Bounds on the spin states of a tetrahedron of two-orbital ions with 10 electrons

The cluster has eight orbitals and 10 electrons, with model parameters in eV:
- ions A, B, C and D: orbitals a and b at ε = 0, with b raised by 0.5; U = 2, J = 0.3
Each atom has Σ εᵢnᵢ + U Σ nᵢ↑nᵢ↓, plus Kanamori's (U − 5J/2)nᵢnⱼ − 2J Sᵢ·Sⱼ + J(c†ᵢ↑c†ᵢ↓cⱼ↓cⱼ↑ + h.c.) for each pair of its orbitals. The hopping −t Σσ (c†ᵢσ cⱼσ + h.c.) has t = 1 for A(a)–B(a), B(a)–C(a), C(a)–D(a), A(a)–D(a), A(a)–C(a) and B(a)–D(a); t = 0.25 for A(b)–B(b), B(b)–C(b), C(b)–D(b), A(b)–D(b), A(b)–C(b) and B(b)–D(b).

E(S) is this finite model's lowest energy with total spin S, measured from 13.2 eV, the rounded minimum without hopping. Which spin is lowest, and how much of the Hilbert space does a proof need?

Bounds are rounded outwards (lower ones down, upper ones up, after a tiny safety margin that can shift even round values). Unless stated otherwise, differences and percentages come from the printed numbers, and those marked ≤ are rounded up.

Write n(s) for an atom with n electrons and spin s. The atomic multiplets used below are
- A, B, C and D: 1(1/2) at 0 and 0.5; 2(1) at 1.6; 2(0) at 1.917, 2.2 and 3.083; 3(1/2) at 5 and 5.5; 4(0) at 10

Sort the states of spin S into classes by the multiplet on each atom, merging classes that differ by a symmetry of the bond pattern. If a state's parts have lengths xₖ, then ⟨H⟩ ≥ Σ fₖxₖ² − 2Σ τₖₗxₖxₗ, where fₖ is class k's atomic energy and τₖₗ, for l < k, is the norm of the hopping between two classes. So this comparison matrix's lowest eigenvalue bounds E(S) from below. H also conserves the parity of the electron count in each of {A(a), B(a), C(a), D(a)} and {A(b), B(b), C(b), D(b)}, so each parity sector can have its own matrix, and E(S) is at least the least of their bounds. Numerically a lowest state lies in (even, even) for S = 0 and (odd, odd) for S = 3. There the matrix has 42 classes for S = 0 and two classes for S = 3, of which the table lists the main ones. Hopping within a class lowers f by the amount shown.

class | A B C D | f | τ to earlier rows, S = 0 | τ to earlier rows, S = 3 | x² at the bound, S = 3 | true weight
1 | 3(1/2) 3(1/2) 2(1) 2(1) | 0 | 2.00 within | no such state | – | –
2 | 3(1/2) 3(1/2) 2(1) 2(1) | 0.5 | no such state | 2.50 within | 0.820 | 0.820
3 | 3(1/2) 3(1/2) 2(1) 2(0) | 0.817 | 0.482 to 1, 0.761 within | no such state | – | –
4 | 3(1/2) 3(1/2) 2(1) 2(1) | 1 | 0.534 to 3, 0.500 within | no such state | – | –
5 | 3(1/2) 3(1/2) 2(0) 2(0) | 1.417 | 1.08 to 3, 0.928 within | no such state | – | –
6 | 3(1/2) 3(1/2) 2(1) 2(0) | 1.6 | 0.267 to 3, 0.500 to 4, 0.462 to 5, 0.354 within | no such state | – | –
7 | 4(0) 2(1) 2(1) 2(1) | 1.6 | no such state | 2.17 to 2 | 0.180 | 0.180
8 | 4(0) 2(1) 2(1) 2(0) | 1.917 | 0.482 to 1, 1.77 to 3, 0.534 to 4 | no such state | – | –
9 | 3(1/2) 3(1/2) 2(1) 2(0) | 1.983 | 0.133 to 1, 0.295 to 3, 1.93 to 4, 0.964 to 6, 1.49 within | no such state | – | –
10 | 3(1/2) 3(1/2) 3(1/2) 1(1/2) | 2.3 | 0.433 to 1, 1.38 to 3, 1.48 to 5, 0.383 to 9 | no such state | – | –
11 | 3(1/2) 3(1/2) 2(0) 2(0) | 2.583 | 0.295 to 5, 1.67 to 6, 1.08 to 9, 0.409 to 10, 1.57 within | no such state | – | –
12 | 4(0) 2(1) 2(1) 2(0) | 3.083 | 0.133 to 1, 1.93 to 4, 1.77 to 9 | no such state | – | –
13 | 3(1/2) 3(1/2) 3(1/2) 1(1/2) | 3.3 | 0.383 to 3, 1.73 to 4, 0.409 to 5, 1.41 to 6, 1.38 to 9, 1.48 to 11 | no such state | – | –
14 | 4(0) 3(1/2) 2(1) 1(1/2) | 4.4 | 0.0667 to 3, 2.00 to 4, 1.00 to 6, 0.432 to 8, 0.241 to 9, 1.56 to 12, 1.53 to 13, 1.57 within | no such state | – | –

With their entries unrounded, the whole matrices' lowest eigenvalues are at least −7.5918 and −3.0156. Next, keep all states below a cut in f. Alone they give an upper bound. Keeping their coupling to the rest, whose own block is replaced by floors from its comparison matrix, gives a lower bound. For S = 3 the cuts keep 18, 28 and 28 of 28 states. The last row is a verified diagonalization, and the others took 15 s in all.

method | E(0) | E(1) | E(2) | E(3)
classes by charge alone | ≥ −7.984 | ≥ −7.781 | ≥ −6.257 | ≥ −3.016
classes by multiplet | ≥ −7.761 | ≥ −8.304 | ≥ −6.654 | ≥ −3.016
classes by multiplet and parity | ≥ −7.761 | ≥ −8.304 | ≥ −6.654 | ≥ −3.016
cut at 1 eV | [−7.761, −2.070] | [−8.304, −2.091] | [−6.216, −2.087] | [−3.016, −1.999]
cut at 3 eV | [−4.914, −2.397] | [−4.866, −2.606] | [−3.238, −2.684] | [−3.016, −3.015]
cut at 6 eV | [−2.568, −2.562] | [−2.668, −2.666] | [−2.762, −2.761] | [−3.016, −3.015]
all states | [−2.5671, −2.5670] | [−2.6675, −2.6674] | [−2.7617, −2.7616] | [−3.0156, −3.0155]

For S = 3 the multiplet bound in the sector shown is tight to 10⁻⁶ eV before rounding. Finer classes needn't help: for S = 1 and 2, splitting the charge classes by multiplet lowers the bound. The ground state is a septet, and the quintet is 253.8 to 254.0 meV higher. Given its upper bound, the rows down to the cut at 6 eV already exclude the other spins shown. Comparing the bounds by multiplet and parity with each other would wrongly favour S = 1.

With every hopping scaled, the bound by multiplet and parity and a numerical eigenvector give these brackets.

factor | E(0) | E(1) | E(2) | E(3) | width/|E(3)|
0.25 | [−1.080, −0.523] | [−1.104, −0.521] | [−0.920, −0.521] | [−0.50001, −0.49999] | ≤0.01%
0.5 | [−2.956, −1.094] | [−3.250, −1.079] | [−2.663, −1.094] | [−1.17266, −1.17265] | ≤0.01%
1.5 | [−12.756, −4.880] | [−13.523, −4.892] | [−10.734, −4.892] | [−4.87809, −4.87808] | ≤0.01%
2 | [−17.862, −7.818] | [−18.866, −7.473] | [−14.842, −7.117] | [−6.74647, −6.74646] | ≤0.01%